Two-electron density-matrix bounds for H₃SiBr with Si–Br at 3.2 Å, (8e, 8o)

The model geometry is C3v, with these bond lengths in Å: Si–Br 2.22; each Si–H 1.49. Angle: H1–Si–H2 110°. From there Si–Br is set to 3.2 Å, the pieces moving rigidly. H is the Coulomb Hamiltonian of 8 electrons in the 8 natural orbitals of a ¹A′ CASSCF/cc-pVDZ solution, with 22 inner orbitals (16 a′, 6 a″) kept full. This finite model is defined by its integrals in double precision, and its lower bounds say nothing about the continuum.

Orbitals (Cs labels; main atomic weights):
1 (a′): σ(Si–H); Si 3s 51%, H 1s 45%
2 (a′): σ(Si–H1); Si 3p 41%, H1 1s 38%
3 (a″): σ(Si–H2, Si–H3); H2/H3 1s 57%, Si 3p 41%
4 (a′): σ(Si–Br); Br 4p 68%, Si 3p 25%
5 (a′): σ*(Si–Br); Si 3p 46%, Br 4p 31%
6 (a′): σ*(Si–H); H 1s 47%, Si 3s 29%
7 (a′): σ*(Si–H1); Si 3p 53%, H1 1s 28%
8 (a″): σ*(Si–H2, Si–H3); Si 3p 53%, H2/H3 1s 41%

The determinant Φ with occupations |22220000⟩ lies at −2863.0076 hartree. E is H's lowest singlet eigenvalue, in millihartree (mEh) from there, and −E will be called the correlation energy. How closely does each positivity condition bound E, and what does it forbid?

Energy bounds are rounded outwards (lower ones down, upper ones up). The gaps and percentages that follow come from the printed numbers, and are rounded down where marked ≥.

⟨H⟩ is linear in the one- and two-electron density matrices (the moments), so its minimum under conditions that every state obeys is a lower bound, here certified in interval arithmetic. The minimizing moments are called the optimum. With annihilators a, occupations n = a†a and their total N, ⟨B†B⟩ ≥ 0 for any linear combination B of monomials aa (D), a†a† (Q) or a†a (G). For aaa (T1) or a†aa (T2), the three-electron terms cancel in ⟨B†B + BB†⟩ ≥ 0. The moments are spin-invariant, and obey the sum rules ⟨X(N − 8)⟩ = ⟨XS_z⟩ = 0 for X = 1 or a†a. So the 8 electrons form 10 singlet and 18 triplet pairs, as do the 8 holes. The 616 distinct moments fill blocks of these sizes.
operators | A′ | A″
D, Q, spin 0 | 24 | 12
D, Q, spin 1 | 16 | 12
G, spin 0 | 40 | 24
G, spin 1 | 40 | 24
T1, spin 1/2 | 94 | 74
T1, spin 3/2 | 26 | 30
T2, spin 1/2 | 288 | 224
T2, spin 3/2 | 120 | 104

H couples Φ by V = 111 mEh to a function with occupations |22202000⟩ that lies Δ = 389 above it, so those two alone reach about Δ/2 − √(V² + Δ²/4) = −29. Full CI (924 ¹A′ functions) gives a state Ψ with the leading weights |22220000⟩ 0.903, |22202000⟩ 0.062, |11220110⟩ 0.0032, |12120101⟩ 0.0032, |20220020⟩ 0.0028, |22020002⟩ 0.0028 and occupations 1.984, 1.974, 1.974, 1.868, 0.137, 0.025, 0.019, 0.019. Ψ proves E ≤ −76.1494 and is numerically exact, so a lower bound's gap to that is its own slack. Among cheaper upper bounds, CISD (87 functions) gives −71.6, CISDT (299 functions) gives −72.1 and CISDTQ (625 functions) gives −76.070.

In the ladder, Pauli caps each spin orbital at one electron. An eigenvalue is the least value of a condition's mean square over B with coefficients of norm 1, and the last column has those below −10⁻⁵ of the next two conditions, at each optimum.
conditions | E ≥ | gap | gap over −E | seconds | eigenvalues
D | −2301 | 2224.8506 | 2922% | 0.2 | Q −1.8, G −5.3
D+Pauli | −1608 | 1531.8506 | 2012% | 0.2 | Q −1.0, G −3.4
DQ | −156.1 | 79.9506 | 105% | 0.3 | G −0.55, T1 −0.095
DG | −90.62 | 14.4706 | 19% | 0.3 | Q −0.055, T1 −0.053
DQG | −86.32 | 10.1706 | 13% | 0.4 | T1 −0.0087, T2 −0.014
DQG+T1 | −78.33 | 2.1806 | 2.9% | 1 | T2 −0.0019
DQG+T2 | −76.2671 | 0.1177 | 0.15% | 7.4 | T1 −0.00001
DQG+T1+T2 | −76.2666 | 0.1172 | 0.15% | 7.7 | –

D alone lets orbital 1 [σ(Si–H)] hold 3.76 electrons, and Pauli closes 31% of the D gap.

The D+Pauli optimum violates Q, for example on orbital 1 [σ(Si–H)]. For B = a†₁↑a†₁↓, B†B = (1−n₁↑)(1−n₁↓) = 1 − n₁↑ − n₁↓ + n₁↑n₁↓ has the mean 0.003 in Ψ, but −0.748 in that optimum. In all, Q closes 95% of the D+Pauli gap. Imposing this inequality alone gives E ≥ −1599, or 0.6% of the gain from Q.

The DQ optimum violates G, for example on orbitals 2 [σ(Si–H1)], 4 [σ(Si–Br)], 5 [σ*(Si–Br)] and 7 [σ*(Si–H1)]. Take B₁ = a†₅↑a₄↑, B₂ = a†₄↓a₅↓ and B₃ = a†₂↑a₇↑.
rounded mean of | Ψ | DQ
B₁†B₁ = n₄↑(1−n₅↑) = n₄↑ − n₄↑n₅↑ | 0.931 | 0.920
B₂†B₂ = (1−n₄↓)n₅↓ = n₅↓ − n₄↓n₅↓ | 0.065 | 0.076
B₃†B₃ = (1−n₂↑)n₇↑ = n₇↑ − n₂↑n₇↑ | 0.006 | 0.017
B₁†B₂ = a†₄↑a₅↑a†₄↓a₅↓ = a†₄↑a†₄↓a₅↓a₅↑ | −0.244 | −0.257
B₁†B₃ = a†₄↑a₅↑a†₂↑a₇↑ = −a†₂↑a†₄↑a₇↑a₅↑ | −0.005 | −0.154
B₂†B₃ = a†₅↓a₄↓a†₂↑a₇↑ = −a†₂↑a†₅↓a₇↑a₄↓ | 0.002 | −0.007
For B = B₁ + 2B₂ + 2B₃, the last column gives ⟨B†B⟩ = 0.920 + 4×0.076 + 4×0.017 − 4×0.257 − 4×0.154 − 8×0.007 = −0.408, against 0.235 in Ψ. In all, G closes 87% of the DQ gap. Imposing this 3×3 block alone gives E ≥ −152.9, or 4.6% of the gain from G. All of G on these 4 orbitals gives E ≥ −147.4, or 12% of that gain.

The DG optimum violates Q, for example on orbitals 4 [σ(Si–Br)] and 5 [σ*(Si–Br)]. Take B₁ = a†₅↑a†₅↓ and B₂ = a†₄↑a†₄↓.
rounded mean of | Ψ | DG
B₁†B₁ = (1−n₅↑)(1−n₅↓) = 1 − n₅↑ − n₅↓ + n₅↑n₅↓ | 0.928 | 0.913
B₂†B₂ = (1−n₄↑)(1−n₄↓) = 1 − n₄↑ − n₄↓ + n₄↑n₄↓ | 0.065 | 0.055
B₁†B₂ = a₅↓a₅↑a†₄↑a†₄↓ = a†₄↑a†₄↓a₅↓a₅↑ | −0.244 | −0.249
In the last column the cross term's size exceeds the Cauchy–Schwarz limit √(0.913×0.055) = 0.224. For B = B₁ + 3B₂, ⟨B†B⟩ = 0.913 + 9×0.055 − 6×0.249 = −0.086, against 0.049 in Ψ. In all, Q closes 30% of the DG gap. Imposing this 2×2 block alone gives E ≥ −90.13, or 11% of the gain from Q. All of Q on these 2 orbitals gives E ≥ −89.75, or 20% of that gain.

The DQG optimum violates T1, for example on orbitals 1 [σ(Si–H)], 4 [σ(Si–Br)], 5 [σ*(Si–Br)] and 6 [σ*(Si–H)]. Take B₁ = a₆↑a₄↑a₁↓ and B₂ = a₅↑a₄↑a₁↓ (braces are anticommutators).
rounded mean of | Ψ | DQG
{B₁†, B₁} = n₁↓n₄↑n₆↑ + (1−n₁↓)(1−n₄↑)(1−n₆↑) = 1 − n₁↓ − n₄↑ − n₆↑ + n₁↓n₄↑ + n₁↓n₆↑ + n₄↑n₆↑ | 0.0086 | 0.0068
{B₂†, B₂} = n₁↓n₄↑n₅↑ + (1−n₁↓)(1−n₄↑)(1−n₅↑) | 0.0028 | 0.0049
{B₁†, B₂} = [n₁↓n₄↑ − (1−n₁↓)(1−n₄↑)]a†₆↑a₅↑ = −(1 − n₁↓ − n₄↑)a†₆↑a₅↑ | 0.0046 | 0.0081
In the last column the cross term's size exceeds the Cauchy–Schwarz limit √(0.0068×0.0049) = 0.0058. For B = B₁ − B₂, ⟨B†B + BB†⟩ = 0.0068 + 0.0049 − 2×0.0081 = −0.0045, against 0.0022 in Ψ. In all, T1 closes 79% of the DQG gap. Imposing this 2×2 block alone gives E ≥ −86.20, or 1.5% of the gain from T1. All of T1 on these 4 orbitals gives E ≥ −85.40, or 12% of that gain.

The DQG optimum violates T2, for example on orbitals 1 [σ(Si–H)], 5 [σ*(Si–Br)] and 6 [σ*(Si–H)]. Take B₁ = a†₅↓a₆↑a₁↑ and B₂ = a†₅↓a₅↑a₁↑.
rounded mean of | Ψ | DQG
{B₁†, B₁} = n₁↑(1−n₅↓)n₆↑ + (1−n₁↑)n₅↓(1−n₆↑) = n₅↓ − n₁↑n₅↓ + n₁↑n₆↑ − n₅↓n₆↑ | 0.0080 | 0.0033
{B₂†, B₂} = n₁↑n₅↑(1−n₅↓) + (1−n₁↑)(1−n₅↑)n₅↓ | 0.0031 | 0.0030
{B₁†, B₂} = [n₁↑(1−n₅↓) − (1−n₁↑)n₅↓]a†₆↑a₅↑ = (n₁↑ − n₅↓)a†₆↑a₅↑ | 0.0032 | 0.0066
In the last column the cross term's size exceeds the Cauchy–Schwarz limit √(0.0033×0.0030) = 0.0031. For B = B₁ − B₂, ⟨B†B + BB†⟩ = 0.0033 + 0.0030 − 2×0.0066 = −0.0069, against 0.0047 in Ψ. In all, T2 closes 99% of the DQG gap. Imposing this 2×2 block alone gives E ≥ −86.15, or 1.7% of the gain from T2. All of T2 on these 3 orbitals gives E ≥ −85.97, or 3.5% of that gain.

The DQG+T1 optimum violates T2, for example on orbitals 1 [σ(Si–H)], 2 [σ(Si–H1)], 3 [σ(Si–H2, Si–H3)] and 4 [σ(Si–Br)]. Take B₁ = a†₂↓a₃↑a₂↑, B₂ = a†₁↓a₃↑a₁↑ and B₃ = a†₄↓a₄↑a₃↑.
rounded mean of | Ψ | DQG+T1
{B₁†, B₁} = n₂↑(1−n₂↓)n₃↑ + (1−n₂↑)n₂↓(1−n₃↑) = n₂↓ − n₂↑n₂↓ + n₂↑n₃↑ − n₂↓n₃↑ | 0.002881 | 0.003110
{B₂†, B₂} = n₁↑(1−n₁↓)n₃↑ + (1−n₁↑)n₁↓(1−n₃↑) | 0.002819 | 0.002341
{B₃†, B₃} = n₃↑n₄↑(1−n₄↓) + (1−n₃↑)(1−n₄↑)n₄↓ | 0.000591 | 0.000487
{B₁†, B₂} = [n₃↑ + (1−n₃↑)]a†₁↓a†₂↑a₂↓a₁↑ = a†₁↓a†₂↑a₂↓a₁↑ | −0.002438 | −0.002356
{B₁†, B₃} = −[n₃↑ + (1−n₃↑)]a†₂↑a†₄↓a₄↑a₂↓ = −a†₂↑a†₄↓a₄↑a₂↓ | 0.000218 | 0.000582
{B₂†, B₃} = −[n₃↑ + (1−n₃↑)]a†₁↑a†₄↓a₄↑a₁↓ = −a†₁↑a†₄↓a₄↑a₁↓ | 0.000105 | 0.000065
For B = B₁ + B₂ − B₃, the last column gives ⟨B†B + BB†⟩ = 0.003110 + 0.002341 + 0.000487 − 2×0.002356 − 2×0.000582 − 2×0.000065 = −0.000068, against 0.000769 in Ψ. In all, T2 closes 95% of the DQG+T1 gap. Imposing this 3×3 block alone gains next to nothing. All of T2 on these 4 orbitals gains next to nothing.

The optima's moments, here and above, are uncertified. In this selection, n with no arrow counts both spins, and S is an orbital's spin.
rounded mean of | Ψ | DQG+T1+T2 | DQG+T1 | DQG | DQ
n₁ | 1.984 | 1.984 | 1.984 | 1.976 | 1.953
n₂, n₃ | 1.974 | 1.974 | 1.972 | 1.971 | 1.947
n₄ | 1.868 | 1.868 | 1.866 | 1.863 | 1.848
n₅ | 0.137 | 0.137 | 0.142 | 0.143 | 0.160
n₆ | 0.025 | 0.025 | 0.025 | 0.028 | 0.054
n₇, n₈ | 0.019 | 0.019 | 0.019 | 0.023 | 0.046
a†₅↑a†₅↓a₄↓a₄↑ | −0.244 | −0.244 | −0.245 | −0.247 | −0.257
a†₇↑a†₇↓a₂↓a₂↑ | −0.055 | −0.055 | −0.057 | −0.064 | −0.136
a†₆↑a†₆↓a₂↓a₂↑ | −0.042 | −0.042 | −0.043 | −0.050 | −0.063
S₆·S₇ | −0.004 | −0.004 | −0.004 | −0.002 | 0.003

So −76.2666 ≤ E ≤ −76.1494. CISD provably holds at least 71.6/86.32 ≥ 82.9% of the correlation energy by DQG, and 71.6/76.2666 ≥ 93.8% by DQG+T1+T2.